Rydberg blockade on a king's graph with vacancies (39 atoms), at detuning Δ = 1.5

39 atoms sit on a square grid of spacing 1 (dots are empty):
  1  .  2  .  3  .  .
  4  5  6  7  8  9 10
 11  . 12 13 14 15 16
 17 18  . 19 20 21 22
 23 24  . 25 26 27  .
 28 29 30 31 32 33 34
 35 36 37  . 38  . 39
A radius of 1.6 blockades 102 pairs. No such pair may be doubly excited. In units of half the Rabi frequency, H = −Σ σˣᵢ − Δk on the allowed configurations, where k counts excited atoms and Δ = 1.5. Bound the lowest energy E₀.

Bounds, including those on Hψ/ψ, ⟨k⟩ and the cliques' levels, are rounded outwards (lower ones down, upper ones up). Widths come from the printed bounds.

Keeping the blockade only inside the cliques {1}, {2,6}, {3}, {4,5,11}, {7,8,13,14}, {9,10,15,16}, {12}, {17,18,23,24}, {19,20,25,26}, {21,22,27}, {28,29,35,36}, {30,31,37}, {32,38}, {33,34,39} enlarges the space, which can only lower the energy. Each clique is then a superatom whose drive grows as √size, with lowest level −(1.5 + √(2.25 + 4×4))/2 > −2.887, −(1.5 + √(2.25 + 4×3))/2 > −2.638, −(1.5 + √(2.25 + 4×2))/2 > −2.351 and −(1.5 + √(2.25 + 4×1))/2 = −2, so E₀ ≥ −5×2.887 − 4×2.638 − 2×2.351 − 3×2 = −35.689. Keeping it inside the larger parts {1…19} and {20…39}, with 1733 and 2210 states, certified diagonalization gives E₀ ≥ −15.054 − 15.754 = −30.808.

Off-diagonal elements are ≤ 0, so E₀ ≥ min Hψ/ψ for any ψ > 0 (Barta). The N(k) configurations with k excitations leave at most F(k) atoms free to be excited. Take ψ = 0.92ᵏ. Then Hψ/ψ (last column) is lowest for an excited set that leaves the most free:
k | N | F | −k/0.92 − 1.5k − 0.92F ≥
0 | 1 | 39 | −35.88
1 | 39 | 36 | −35.71
2 | 639 | 33 | −35.54
3 | 5777 | 30 | −35.37
4 | 31,872 | 27 | −35.19
5 | 112,304 | 24 | −35.02
6 | 257,777 | 21 | −34.85
7 | 387,275 | 19 | −35.59
8 | 378,935 | 16 | −35.42
9 | 238,906 | 13 | −35.25
10 | 95,837 | 10 | −35.07
11 | 24,170 | 8 | −35.82
12 | 3763 | 4 | −34.73
13 | 341 | 2 | −35.48
14 | 14 | 0 | −36.22
So this ψ gives E₀ ≥ −36.22. From above, ψ = 1.5ᵏ weights the rows by N×2.25ᵏ, mostly k = 6 (2.5%), k = 7 (8.5%), k = 8 (18.7%), k = 9 (26.5%), k = 10 (23.9%), k = 11 (13.6%) and k = 12 (4.8%). The unrounded weights give ⟨k⟩ ≥ 9.241, so E₀ ≤ −(1.5 + 2/1.5)⟨k⟩ ≤ −26.18.

Now let ψ be any function of k. Barta gives E₀ ≥ −35.31 if every ratio r(k) = ψ(k+1)/ψ(k) has F(k)r(k) ≤ 35.31 − 1.5k − k/r(k−1). Rounding each down:
  r(0) = 35.31/39 → 0.905
  r(1) = (35.31 − 1.5 − 1/0.905)/36 → 0.908
  r(2) = (35.31 − 3 − 2/0.908)/33 → 0.912
  r(3) = (35.31 − 4.5 − 3/0.912)/30 → 0.917
  r(4) = (35.31 − 6 − 4/0.917)/27 → 0.923
  r(5) = (35.31 − 7.5 − 5/0.923)/24 → 0.933
  r(6) = (35.31 − 9 − 6/0.933)/21 → 0.946
  r(7) = (35.31 − 10.5 − 7/0.946)/19 → 0.916
  r(8) = (35.31 − 12 − 8/0.916)/16 → 0.911
  r(9) = (35.31 − 13.5 − 9/0.911)/13 → 0.917
  r(10) = (35.31 − 15 − 10/0.917)/10 → 0.94
  r(11) = (35.31 − 16.5 − 11/0.94)/8 → 0.888
  r(12) = (35.31 − 18 − 12/0.888)/4 → 0.949
  r(13) = (35.31 − 19.5 − 13/0.949)/2 → 1.055
and finally 35.31 − 21 − 14/1.055 ≈ 1.0 ≥ 0. This is a tridiagonal eigenproblem with squared off-diagonals (k+1)F(k) = 39, 72, 99, 120, 135, 144, 147, 152, 144, 130, 110, 96, 52, 28. Rayleigh's upper bound replaces F(k) by its mean (k+1)N(k+1)/N(k), giving 39, 65.5, 81.4, 88.3, 88.1, 82.6, 73.6, 62.6, 51.1, 40.1, 30.5, 22.4, 15.3, 8.05.

Barta's and Rayleigh's bounds, each optimized separately, with parameters counted after symmetry and widths relative to the 5.43 that driving provably gains below −21:
  ψ(k), from the two tridiagonal eigenvalues (14 parameters): [−35.31, −26.43], 164%
The larger parts do better from below, and narrow that to [−30.808, −26.43], 81%.

Elsewhere ψ(k) gives [−8.40, −7.57] at Δ = −4, [−22.85, −17.15] at Δ = 0, [−40.29, −31.87] at Δ = 2 and [−281.40, −280.40] at Δ = 20. For large Δ the ends approach −14Δ − 28/Δ and −14Δ − 8.05/Δ.